The muonic ion pμμ with rounded masses: a lower bound from the local energy, built term by term

Particles 1, 2 and 3 move with masses 1, 1 and 9 and charges −1, −1 and 1, and their centre of mass is at rest. The distances of 1 and 2 from 3 are a and b, and from each other u. Throughout, ∇² stands for Σ∇ᵢ²/mᵢ and ∇f·∇g for Σ∇ᵢf·∇ᵢg/mᵢ, summed over the moving particles. E is the ground-state energy. In units with ħ = 1, in which the Coulomb energy of unit charges at unit distance is 1,
  H = −∇²/2 + V, with V = −1/a − 1/b + 1/u.
A large variational calculation gives E ≈ −0.47253 (computed), and the continuum starts at −0.45. The task is to prove a lower bound without a basis set.

The configurations are |a − b| ≤ u ≤ a + b. The cosines of the triangle's angles at 1, 2 and 3 are c₁ = (a² + u² − b²)/(2au), c₂ = (b² + u² − a²)/(2bu) and c = (a² + b² − u²)/(2ab). The lowest state is unique and has no nodes, so it is a function of a, b and u that is symmetric in a and b. With Δ = ∇²,
  |∇a|² = 10/9, |∇b|² = 10/9, |∇u|² = 2, ∇a·∇b = c/9, ∇a·∇u = c₁, ∇b·∇u = c₂, Δa = 20/(9a), Δb = 20/(9b), Δu = 4/u.

The local energy of φ = exp(−S) is
  W = Hφ/φ = V + ΔS/2 − |∇S|²/2.
For any state ψ of this form, integration by parts gives ⟨ψ|H − W|ψ⟩ = ∫|∇ψ − ψ∇φ/φ|²/2 ≥ 0, so E ≥ inf W (Barta's inequality). Here S must be finite inside the region. It may have cusps, but no kink across a surface, which would add a delta function to W. W is concave in the coefficients of S, so optimizing them is a convex problem with one constraint for each configuration, and only a few constraints are active. Adding a multiple of f to S changes W at the rate Δf/2 − ∇S·∇f. It can raise the best bound by at most its coefficient times the sum of these rates, weighted by the active constraints' Lagrange multipliers. Limits are for ε → 0⁺. Where W diverges, the constraint is that its leading coefficient is not negative, and the rates are those of that coefficient. The rates use the printed coefficients. Multipliers and optimized values are only computed. The multipliers add up to 1, apart from those where W diverges, and negligible ones are left out. “Proved” means that W ≥ the bound, with its denominators cleared, was verified rigorously for all configurations by Bernstein subdivision. Proved bounds are rounded down, and the gaps and their percentages come from the bounds and E as printed.

Start with S = α(a + b) + βu, for which
  W = (10α − 9)/(9a) + (10α − 9)/(9b) + (2β + 1)/u − 10α²/9 − β² − α²c/9 − αβc₁ − αβc₂.
With β = 0 and α = 0.9, E ≥ −0.99 is proved, which leaves a gap of 0.52 to the computed E.
At the optimum, the active constraints are:
  (1) a = 1/ε + 2, b = 2, u = 1/ε (particle 1 far away, in line on the same side of 3): W → −11α²/9 − β² + 5α/9 − 1/2, multiplier 1
  (2) a = 2 + ε, b = ε, u = 2 (particle 2 at 3, in line on the same side of 3): εW → 10α/9 − 1, multiplier 1.5
Constraint (1) lies on a = 1/ε + b, u = 1/ε, where
  W → (10α − 9)/(9b) − 11α²/9 − β².

Each new term comes from a scan of simple ones, with constants sized from the variational wave function. Every candidate in turn is added, with all the coefficients roughly optimized, and one is picked by how much of the gap it closes, with a penalty for a long Δf. The other candidates shown are sampled afterwards, favouring those that gain, but leaving out any that beat it or nearly tie. Pairs of the candidates shown are tried too, though some may be skipped. A pair is kept only if it looks clearly better than those tried that include the term picked and have no tiny coefficient. The search also tries dropping a term that it added earlier, or changing any constant in it. These tries are reported only when they are adopted.

Round 1. About 130 candidates are tried for a term γf, including these:
  f = ln(10 + a) + ln(10 + b), Δf = 20/(9a(10 + a)) − 10/(9(10 + a)²) + 20/(9b(10 + b)) − 10/(9(10 + b)²).
  f = (a − u)²/(10 + a + u) + (b − u)²/(10 + b + u).
  f = ab/(a + b), Δf = 2(10a⁴ + a³b + ab³ − abu² + 10b⁴)/(9ab(a + b)³).
  f = (b − u)²/(3 + a) + (a − u)²/(3 + b).
  f = ln(1 + a) + ln(1 + b), Δf = 20/(9a(1 + a)) − 10/(9(1 + a)²) + 20/(9b(1 + b)) − 10/(9(1 + b)²).
  f = (a − b)²/(5 + a + b), Δf = 40(a − b)/(9a(5 + a + b)) − 40(a − b)/(9b(5 + a + b)) + 4(10 − c)/(9(5 + a + b)) − 20(a − b)²/(9a(5 + a + b)²) − 20(a − b)²/(9b(5 + a + b)²) + 4(10 + c)(a − b)²/(9(5 + a + b)³).
The rates are left out, because not all their weighted sums are reliable.
With all the coefficients optimized again:
  f | best γ | bound
  ln(10 + a) + ln(10 + b) | 13 | −0.60
  (a − u)²/(10 + a + u) + (b − u)²/(10 + b + u) | no gain (meaning under about 1% of what is left to gain)
  ab/(a + b) | 0.28 | −0.72
  (b − u)²/(3 + a) + (a − u)²/(3 + b) | no gain
  ln(1 + a) + ln(1 + b) | 1.1 | −0.70
  (a − b)²/(5 + a + b) | no gain
Keep ln(10 + a) + ln(10 + b), so that S = α(a + b) + βu + γ(ln(10 + a) + ln(10 + b)).
With γ = 13, β = 0.01 and α = −0.3, E ≥ −0.609 is proved, which leaves a gap of 0.14.
At the optimum, the active constraints are:
  (1) a = 4.98, b = 0.8, u = 4.72 (67° apart as seen from 3): multiplier 0.91
  (2) a = 1/ε + 0.8, b = 0.8, u = 1/ε + 1.6 (particle 1 far away, in line on opposite sides of 3): W → −α² − 2αβ − 5αγ/54 − β² − 5βγ/54 − 125γ²/26244 + 25α/18 + 1625γ/13122 − 5/4, multiplier 0.09
Constraint (2) lies on a = 1/ε + 0.5ℓ, b = 0.5ℓ, u = 1/ε + ℓ for some ℓ, where
  W → 2(10α − 9)/(9ℓ) + 20γ/(9ℓ(10 + 0.5ℓ)) − (11γ² + 20γ)/(36(10 + 0.5ℓ)²) − (α + β + 0.5γ/(10 + 0.5ℓ))².

Round 2. About 130 candidates are tried for a term δf, including these:
  f = ln(50 + (a − b)²), Δf = 40(a − b)/(9a(50 + (a − b)²)) − 40(a − b)/(9b(50 + (a − b)²)) + 4(10 − c)/(9(50 + (a − b)²)) + 8(a − b)²(c − 10)/(9(50 + (a − b)²)²).
  f = ln(1 + a) + ln(1 + b).
  f = b²/(a + u) + a²/(b + u).
  f = ln(3 + a + b + u), Δf = 20/(9a(3 + a + b + u)) + 20/(9b(3 + a + b + u)) + 4/(u(3 + a + b + u)) − 2(19 + c + 9c₁ + 9c₂)/(9(3 + a + b + u)²).
  f = ln(20 + (a − b)²), Δf = 40(a − b)/(9a(20 + (a − b)²)) − 40(a − b)/(9b(20 + (a − b)²)) + 4(10 − c)/(9(20 + (a − b)²)) + 8(a − b)²(c − 10)/(9(20 + (a − b)²)²).
  f = b²/(10 + a + u)² + a²/(10 + b + u)².
With all the coefficients optimized again:
  f | rates at (1), (2) | weighted sum | best δ | bound
  ln(50 + (a − b)²) | −0.086, 0 | −0.078 | −0.72 | −0.573
  ln(1 + a) + ln(1 + b) | −0.062, 0.018 | −0.055 | −0.20 | −0.599
  b²/(a + u) + a²/(b + u) | −0.74, 1.1 | −0.57 | −0.15 | −0.561
  ln(3 + a + b + u) | −0.018, 0 | −0.016 | −0.32 | −0.601
  ln(20 + (a − b)²) | −0.18, 0 | −0.16 | −0.38 | −0.579
  b²/(10 + a + u)² + a²/(10 + b + u)² | −0.018, 0 | −0.016 | −4.5 | −0.564
Keep b²/(a + u) + a²/(b + u), so that S = α(a + b) + βu + γ(ln(10 + a) + ln(10 + b)) + δ(b²/(a + u) + a²/(b + u)).
With δ = −0.15, γ = 4, β = −0.14 and α = 0.46, E ≥ −0.562 is proved, which leaves a gap of 0.089.
At the optimum, the active constraints are:
  (1) a = 4.64, b = 0.95, u = 4.61 (82° apart as seen from 3): multiplier 0.995
  (2) a = 0.1, b = 0.1, u = 0.2 (in line on opposite sides of 3): multiplier 0.005
Constraint (2) lies on a = 0.5u, b = 0.5u, where
  W = (1080α + 486β + 844δ − 729)/(243u) + 40γ/(9u(10 + 0.5u)) − 10γ/(9(10 + 0.5u)²) − (α + β + δ/3 + γ/(10 + 0.5u))².

Round 3. About 130 candidates are tried for a term ηf, including these:
  f = ln(200 + a² + u²) + ln(200 + b² + u²), Δf = 56/(3(200 + a² + u²)) − 40a²/(9(200 + a² + u²)²) − 8u²/(200 + a² + u²)² − 8auc₁/(200 + a² + u²)² + 56/(3(200 + b² + u²)) − 40b²/(9(200 + b² + u²)²) − 8u²/(200 + b² + u²)² − 8buc₂/(200 + b² + u²)².
  f = au/(a + u) + bu/(b + u).
  f = u²/(20 + a + b)², Δf = 12/(20 + a + b)² − 40u²/(9a(20 + a + b)³) − 40u²/(9b(20 + a + b)³) − 8u(c₁ + c₂)/(20 + a + b)³ + 4u²(10 + c)/(3(20 + a + b)⁴).
  f = ln(20 + (a − b)²).
  f = ln(100 + u²), Δf = 12/(100 + u²) − 8u²/(100 + u²)².
  f = u²/(a + b), Δf = 12/(a + b) − 20u²/(9a(a + b)²) − 20u²/(9b(a + b)²) − 4u(c₁ + c₂)/(a + b)² + 4u²(10 + c)/(9(a + b)³).
With all the coefficients optimized again:
  f | rates at (1), (2) | weighted sum | best η | bound
  ln(200 + a² + u²) + ln(200 + b² + u²) | 0.0092, 0.087 | 0.0096 | 0.98 | −0.552
  au/(a + u) + bu/(b + u) | −0.14, 9.4 | −0.092 | −0.36 | −0.537
  u²/(20 + a + b)² | 0.0020, 0.013 | 0.0021 | 4.7 | −0.552
  ln(20 + (a − b)²) | −0.085, 0.12 | −0.084 | −0.37 | −0.539
  ln(100 + u²) | 0.0079, 0.055 | 0.0081 | 1.1 | −0.553
  u²/(a + b) | 0.34, −3.6 | 0.32 | 0.065 | −0.548
Keep au/(a + u) + bu/(b + u), so that S = α(a + b) + βu + γ(ln(10 + a) + ln(10 + b)) + δ(b²/(a + u) + a²/(b + u)) + η(au/(a + u) + bu/(b + u)).
With η = −0.36, δ = −0.2, γ = 7, β = −0.1 and α = 0.402, E ≥ −0.538 is proved, which leaves a gap of 0.065.
At the optimum, the active constraints are:
  (1) a = 4.6, b = 1.4, u = 4.3 (69° apart as seen from 3): multiplier 0.78
  (2) a = 3.355, b = 0.425, u = 3.78 (in line on opposite sides of 3): multiplier 0.22

Round 4. About 130 candidates are tried for a term ζf, including these:
  f = (a − u)/(3 + a + u) + (b − u)/(3 + b + u).
  f = b²/(3 + a + u) + a²/(3 + b + u).
  f = 1/(10 + a + u) + 1/(10 + b + u), Δf = −20/(9a(10 + a + u)²) − 4/(u(10 + a + u)²) + 4(14 + 9c₁)/(9(10 + a + u)³) − 20/(9b(10 + b + u)²) − 4/(u(10 + b + u)²) + 4(14 + 9c₂)/(9(10 + b + u)³).
  f = ln(5 + (a − b)²), Δf = 40(a − b)/(9a(5 + (a − b)²)) − 40(a − b)/(9b(5 + (a − b)²)) + 4(10 − c)/(9(5 + (a − b)²)) + 8(a − b)²(c − 10)/(9(5 + (a − b)²)²).
With all the coefficients optimized again:
  f | rates at (1), (2) | weighted sum | best ζ | bound
  (a − u)/(3 + a + u) + (b − u)/(3 + b + u) | −0.083, 0.45 | 0.034 | 0.19 | −0.532
  b²/(3 + a + u) + a²/(3 + b + u) | −0.11, 0.16 | −0.051 | −0.077 | −0.533
  1/(10 + a + u) + 1/(10 + b + u) | 0.0015, 0.00073 | 0.0013 | 4.4 | −0.531
  ln(5 + (a − b)²) | −0.066, −0.83 | −0.23 | −0.067 | −0.524
Keep ln(5 + (a − b)²), so that S = α(a + b) + βu + γ(ln(10 + a) + ln(10 + b)) + δ(b²/(a + u) + a²/(b + u)) + η(au/(a + u) + bu/(b + u)) + ζ ln(5 + (a − b)²).
With ζ = −0.07, η = −0.3, δ = −0.18, γ = 5.5, β = −0.1 and α = 0.48, E ≥ −0.525 is proved, which leaves a gap of 0.052.

So far, S = 0.48(a + b) − 0.1u + 5.5(ln(10 + a) + ln(10 + b)) − 0.18(b²/(a + u) + a²/(b + u)) − 0.3(au/(a + u) + bu/(b + u)) − 0.07 ln(5 + (a − b)²)
gives E ≥ −0.525. The gap is 10% of the first one, and 230% of the binding energy. Optimized, all the terms give −0.524, and leaving out one that was added earlier would give:
  without ln(10 + a) + ln(10 + b): −0.69
  without b²/(a + u) + a²/(b + u): −0.594
  without au/(a + u) + bu/(b + u): −0.547

The search went further. Those steps are left out, as each gained little or was not proved, but they did lead to a better bound. The best one proved is E ≥ −0.518, which leaves a gap of 0.045, and comes from
  S = 0.487(a + b) − 0.05u + 6(ln(10 + a) + ln(10 + b)) − 0.22(b²/(a + u) + a²/(b + u)) − 0.34(au/(a + u) + bu/(b + u)) − 0.06 ln(5 + (a − b)²) − 0.13(ln(2 + a − b + u) + ln(2 − a + b + u)).